A spin glass with local fields on the kagome lattice, repeating every 18 sites

The infinite kagome lattice consists of the integer points (x, y) with x and y not both even, with metric R² = x² + xy + y². Spins σ = ±1 have H = −Σ J σσ′ − Σ η σ, with bonds on the pairs at R² = 1. The couplings have periods (6,0) and (0,4). A cell's sites are a (1,0), b (3,0), c (5,0), d (0,1), e (1,1), f (2,1), g (3,1), h (4,1), i (5,1), j (1,2), k (3,2), l (5,2), m (0,3), n (1,3), o (2,3), p (3,3), q (4,3), r (5,3). Two letters name a bond, which may cross into the next cell. Unless listed, J = 1 and η = 0.

Sample 1: J = −1 on ch, de, fg, gk, mr; η = −1 on b, c, p; η = −2 on j; η = 2 on i.
Sample 2: J = −1 on ad, ao, bf, gk, hi, ko, op; η = −2 on b, d, r; η = 2 on e, p.
Sample 3: J = −1 on cm, op; η = −1 on c, n, q; η = 2 on d, p.
Sample 4: J = −1 on an, fj, il, ko, lq, pq; η = −1 on d, e, i, o; η = 1 on a; η = −2 on g, n; η = 2 on c, p.

Bound each sample's ground-state energy per cell, E₀, over all configurations of the infinite lattice.

Per cell, E = −S + 2W, where S is the sum of the strengths |J| and |η|, and W is that sum over the broken (positive) terms. A loop with a negative product of J, or a path [a…b] with a negative product of J and its two end fields, must break one of these terms. If such loops and paths are weighted so that those through each term add to at most its strength, their total weight is at most W. Those tried here repeat no letter, paths have at most 6 terms, and loops must close in the infinite lattice.

Sample 1 has S = 43. Its shortest candidates have 3 terms ([ci], ade, bfg, chi, cmr, ghk), and the best weights give W ≥ 5. Breaking ad, bf, ci, cm, gh in every cell would pay for these, but gives [bgfj] no break. Allowing up to 5, 6 terms (17, 47 candidates) gives 6, 7.
The certificate puts weight 1 on ade, bfg, chi, cmr, ghk, [bqldi], [ilrqp]. So E₀ ≥ −43 + 2·7 = −29.
Setting σ = −1 on the whole cell breaks ch, de, fg, gk, mr, i (a single letter is a field), so W = 7 and E₀ = −29. The shortest loops and paths proved 71% of W. A ground state can break terms with spare strength only at zero density, and here these are an, ao, bp, ef, ej, fj, jm, jn, ko, kp, mn, no, op, c, j.

Sample 2 has S = 46. Its shortest candidates have 3 terms ([bp], [de], ade, ano, bfg, chi, ghk), and the best weights give W ≥ 6. Breaking an, bf, bp, ch, de, gh in every cell would pay for these, but gives [bqp] no break. Allowing up to 4, 5, 6, 7, 8, 9 terms (9, 17, 51, 68, 110, 168 candidates) gives 7, 8, 43/5, 43/5, 43/5, 9.
The certificate puts weight 1 on ano, bfg, chi, ghk, [bp], [de], [bqp], [efjmr], adlrcmnje. So E₀ ≥ −46 + 2·9 = −28.
Setting σ = +1 only on k, p breaks ad, ao, bf, bp, hi, hk, pq, e, so W = 9 and E₀ = −28. The shortest loops and paths proved 67% of W. Strength is spare on di, il, ko, kp, lq, op, qr, d, r.

Sample 3 has S = 43. Its shortest candidates have 3 terms ([pq], cmr, kop), and the best weights give W ≥ 3. Breaking cm, ko, pq in every cell would pay for these, but gives [cid] no break. Allowing up to 4 terms (8 candidates) gives 5.
The certificate puts weight 1 on cmr, kop, [pq], [cid], [dan]. So E₀ ≥ −43 + 2·5 = −33.
Setting σ = +1 on the whole cell breaks cm, op, c, n, q, so W = 5 and E₀ = −33. The shortest loops and paths proved 60% of W.

Sample 4 has S = 49. Its shortest candidates have 3 terms ([ad], [ae], [ao], [ci], [op], ano, bpq, dil, efj, kop, lqr), and the best weights give W ≥ 8. Breaking an, bp, ci, di, ef, lq, op, a in every cell would pay for these, but gives [chi] no break. Allowing up to 4, 5 terms (27, 62 candidates) gives 10, 11.
The certificate puts weight 1 on bpq, dil, efj, lqr, [ad], [ci], [cmn], [gko], [ghkp]; 1/2 on ano, [ean], [nop], [eaop]. So E₀ ≥ −49 + 2·11 = −27.
Setting σ = +1 only on k, l, p breaks an, bp, dl, fj, gk, hk, lr, op, a, c, so W = 11 and E₀ = −27. The shortest loops and paths proved 73% of W. Strength is spare on bf, bg, ch, cr, de, fg, hi, jm, jn, mr.

All this took 0.3 s, with the cell's loops and paths already listed.